CH₃ torsion in thymine: the A–E splitting

The CH₃ group of thymine (SMILES Cc1c[nH]c(=O)[nH]c1=O) turns about its C–C bond. In cm⁻¹, on 2π-periodic functions,

H = −5.38 d²/dφ² + V, V = 530(1 − cos 3φ)/2 − 2(1 − cos 6φ)/2.

V was fitted to MP2/def2-TZVP energies along a relaxed scan, and F = 5.38 comes from the reduced moment of inertia; the rounded numbers define H.

H mixes the waves exp(imφ) only within a class of m modulo 3. Let E_A and E_E be the lowest levels for m ≡ 0 and m ≡ 1, and bound δ = E_E − E_A. All claims are about this model, not about experiment.

Bounds, including derived ones, are rounded outwards (lower ones down, upper ones up). Widths, ratios and the difference of two Ritz values come from the printed numbers.

With c = cos 3φ, V = 263 − 265c + 2c² ≥ 0. The positive function exp(bc) has local energy Hψ/ψ = V + 48.42(bc − b²(1 − c²)). At b = 1.5 that is 154.055 − 192.37c + 110.945c², least at c = 0.867, so by Barta's inequality both levels are at least 70.66.

In plane waves the diagonal is 5.38m² + 264, and m is coupled to m ± 3 by −132.5 and to m ± 6 by 0.5. For E_E keep the 5 waves m = −5, −2, 1, 4, 7, whose diagonal entries are 398.5, 285.52, 269.38, 350.08, 527.62. The lowest eigenvector of this block is about (0.240, 0.582, 0.668, 0.380, 0.111), and gives E_E ≤ 78.95.

Since V ≥ 0 and E_E ≤ 79, on the omitted waves H − E_E is at least the diagonal matrix 5.38m² − 79, which is 265.32 at m = −8, 459 at m = 10, 571.98 at m = −11 and 830.22 at m = 13, and larger beyond. Eliminating them (a Schur complement) therefore takes at most Σₘ H_am H_mb/(5.38m² − 79) from the block, as a matrix in a and b. The corners lose 132.5²/265.32 + 0.5²/571.98 = 66.171 at m = −5 and 132.5²/459 + 0.5²/830.22 = 38.249 at m = 7; the off-diagonal entries beside them lose −0.250 and −0.144, and the diagonal loses 0.000942 at m = −2 and 0.000545 at m = 4. With 73.75 subtracted from its diagonal, the lowered block has the positive pivots 258.6, 144.1, 74.29, 41.64, 0.56. So E_E ≥ 73.75.

Keeping more waves of least |m| in each class gives:

waves | E_A | E_E | δ | width/final δ | time
1 | ≤ 264.0 | ≤ 269.4 | no bound | – | 1 ms
3 | [−4, 100] | [−300, 103] | [−400, 107] | 210000 | 8 ms
5 | [75.09, 78.19] | [73.75, 78.95] | [−4.5, 3.9] | 3600 | 20 ms
7 | [76.440, 76.514] | [76.41, 76.57] | [−0.11, 0.13] | 100 | 30 ms
9 | [76.46010, 76.46095] | [76.4621, 76.4643] | [0.0011, 0.0042] | 1.3 | 40 ms
11 | [76.4602639, 76.4602688] | [76.462627, 76.462642] | [0.002358, 0.002379] | 0.0089 | 60 ms
13 | [76.460264593, 76.460264609] | [76.462629274, 76.462629330] | [0.002364665, 0.002364737] | 3.0×10⁻⁵ | 90 ms

With 1 wave the omitted floor, 48.42 at |m| = 3, is not above the rounded upper bound 264, so E_A has no Schur bound. Barta's bound misses E_A by 5.8, or 2500 times δ, and the Schur bound overtakes it with 5 waves. The two levels' brackets separate with 9 waves. The difference of two Ritz values is no bound: with 7 waves it is 0.056. For thymine the splitting is 70.890 to 70.894 MHz, 0.000440 of the free rotor's value 5.38 cm⁻¹.

Changing one thing at a time:

change | waves | E_A | δ | lower end/0.002364665
CD₃ (F = 2.74) | 17 | [55.208, 55.209] | [1.021×10⁻⁵, 1.022×10⁻⁵] | 0.00432
CT₃ (F = 1.87) | 21 | [45.833, 45.834] | [1.908×10⁻⁷, 1.909×10⁻⁷] | 8.07×10⁻⁵
cos 6φ term dropped | 13 | [76.939, 76.940] | [0.00232275, 0.00232285] | 0.982
coefficient 530 lowered to 450 | 13 | [70.122, 70.123] | [0.005877, 0.005878] | 2.49
coefficient 530 raised to 610 | 15 | [82.329, 82.330] | [0.001007, 0.001008] | 0.426

Without the term in cos 6φ H is Mathieu's operator with q = 530/48.42 ≈ 10.9459. The deep-well formula 290.52·√(2/π)·q^(3/4)·exp(−4√q) gives 0.002496, which is 1.07 times the certified 0.00232275.

Gaps and ratios use the printed bounds unless stated. Intermediate decimals and uncertified values are each rounded from full precision. The final splitting is the row with 13 waves.